Weighted Anderson clusters for the spin-½ Heisenberg branched chain

Each cell n ∈ ℤ has spins aₙ, bₙ and cₙ of length ½ (ħ = 1), and

H = Σₙ [−aₙ·cₙ − cₙ·aₙ₊₁ + 2 aₙ·bₙ].

Bound the ground-state energy per cell, e, by sharing each coupling among its copies in a finite cluster, equally and then optimally.

Gaps and percentage ranges come from the printed, rounded bounds, and the ranges are rounded outwards (lower ends down, upper ends up).

If the translates of K add up to H, then e is at least K's lowest level. All bounds are verified and rounded outwards. On the consecutive sites c₁, a₂, b₂, c₂ (written c₁…c₂), equal shares give

K = −a₂·c₂ − c₁·a₂ + 2 a₂·b₂.

For total spin 1, with c₁ + a₂ and c₁ + a₂ + b₂ of lengths (0, ½), (1, ½) or (1, 3/2), the matrix is [[3/4, 5√3/12, −√6/6], [5√3/12, −17/12, √2/6], [−√6/6, √2/6, 2/3]]. The sectors of K begin at −1.5 for total spin 0 (2 multiplets), −(1 + √33)/4 ≈ −1.68614 for 1 (3) and 0 for 2 (1). So e ≥ −1.6862.

On c₁…c₃, equal shares give

K = −(1/2) (a₂·c₂ + a₃·c₃ + c₁·a₂ + c₂·a₃) + a₂·b₂ + a₃·b₃.

The sectors of K begin at −1.639 for total spin ½ (14 multiplets), −1.6840 for 3/2 (14), −0.854 for 5/2 (6) and 0 for 7/2 (1). So e ≥ −1.6840.

The lowest multiplet has ⟨a₂·c₂⟩ = 0.152 and ⟨a₃·c₃⟩ = 0.157; ⟨c₁·a₂⟩ = 0.157 and ⟨c₂·a₃⟩ = 0.152. To first order, moving part of a negative coupling to a copy with a lower mean raises the level. Optimizing and rounding gives

K = −0.53 a₂·c₂ − 0.47 a₃·c₃ − 0.47 c₁·a₂ − 0.53 c₂·a₃ + a₂·b₂ + a₃·b₃.

The sectors of K begin at −1.639 for total spin ½, −1.68382 for 3/2, −0.855 for 5/2 and 0 for 7/2. So e ≥ −1.6839.

Matrix-product states of bond dimension χ give e ≤ −1.6797 (χ = 2), −1.68178 (χ = 4) and −1.68180 (χ = 8 to 48). For 13 of the 30 clusters tried, picked by their results, the table has the lower bound with equal shares, that level's total spin, and the bound with optimized shares. A gap is the distance to −1.68180 as a fraction of |e| ≈ 1.68180.

cluster | spins | states | equal shares | total spin | gap | optimized | gap | time
c₁…c₂ | 4 | 16 | −1.6862 | 1 | 0.26% | −1.6862 | 0.26% | 0.01 s
b₁…c₂ | 5 | 32 | −1.6862 | degenerate | 0.26% | −1.6862 | 0.26% | 0.01 s
a₁…c₂ | 6 | 64 | −1.717 | 1 | 2.1% | −1.6861 | 0.26% | 0.04 s
c₁…c₃ | 7 | 128 | −1.6840 | 3/2 | 0.13% | −1.6839 | 0.12% | 0.03 s
b₁…c₃ | 8 | 256 | −1.6840 | degenerate | 0.13% | −1.6839 | 0.12% | 0.08 s
a₁…c₃ | 9 | 512 | −1.702 | 3/2 | 1.2% | −1.6838 | 0.12% | 0.2 s
a₁…a₄ | 10 | 1024 | −1.728 | 2 | 2.7% | −1.6838 | 0.12% | 0.3 s
b₁…b₄ | 10 | 1024 | −1.702 | degenerate | 1.2% | −1.6838 | 0.12% | 0.3 s
c₁…c₄ | 10 | 1024 | −1.6833 | 2 | 0.089% | −1.6830 | 0.071% | 0.3 s
b₁…c₄ | 11 | 2048 | −1.6833 | degenerate | 0.089% | −1.6830 | 0.071% | 0.4 s
a₁…c₄ | 12 | 4096 | −1.696 | 2 | 0.84% | −1.6829 | 0.065% | 1 s
c₁…c₅ | 13 | 8192 | −1.6829 | 5/2 | 0.065% | −1.68251 | 0.042% | 3 s
b₁…c₅ | 14 | 16384 | −1.6829 | degenerate | 0.065% | −1.68251 | 0.042% | 5 s

So −1.68251 ≤ e ≤ −1.68180. The lower bound comes from the row c₁…c₅, by a separate certificate that is not printed. The cluster b₁…b₄, which cuts a₁·c₁, a₁·b₁ on the left and a₄·c₄ on the right, leaves an optimized gap of 0.00200, which is 1.7 times the 0.00120 of c₁…c₄, which cuts a₁·c₁ on the left and c₄·a₅ on the right. On c₁…c₄ optimizing gains 0.0003. With the rest kept equal, reweighting aₙ·cₙ and cₙ·aₙ₊₁ alone recovers 37% of the unrounded gain; aₙ·bₙ alone, 3% (separate gains need not add up).

On c₁…c₅, the rounded shares below, listed from left to right, prove e ≥ −1.68252. This cluster's −1.68251 in the table above uses the shares before rounding. At the optimum, some state of the lowest level gives all copies of a term one mean. The means are uncertified.

term | copies' means at equal shares | new shares | common mean at the optimum | trial state
aₙ·cₙ | 0.15, 0.15, 0.15, 0.16 | −0.14, −0.39, −0.36, −0.11 | 0.153 | 0.152
cₙ·aₙ₊₁ | 0.16, 0.15, 0.15, 0.15 | −0.11, −0.37, −0.38, −0.14 | 0.153 | 0.152
aₙ·bₙ | −0.69, −0.69, −0.69, −0.69 | 0.25, 0.75, 0.75, 0.25 | −0.688 | −0.689

The classical energy is −1, so fluctuations deepen it by 68.1 to 68.3%. Linear spin-wave theory gives −1.4649, above [−1.68251, −1.68180].

With coupling J on aₙ·bₙ, the cluster c₁…c₃ has these rounded best shares. The upper bounds use χ ≤ 16.

J | equal-share bound | shares of aₙ·cₙ | cₙ·aₙ₊₁ | aₙ·bₙ | e ≥ | e ≤
0.5 | −0.7332 | −0.65, −0.35 | −0.35, −0.65 | 0.25, 0.25 | −0.7316 | −0.7249
1 | −1.0253 | −0.6, −0.4 | −0.4, −0.6 | 0.5, 0.5 | −1.0246 | −1.0197
3 | −2.38649 | −0.5, −0.5 | −0.5, −0.5 | 1.5, 1.5 | −2.38649 | −2.38551
4 | −3.10800 | −0.5, −0.5 | −0.5, −0.5 | 2, 2 | −3.10800 | −3.10748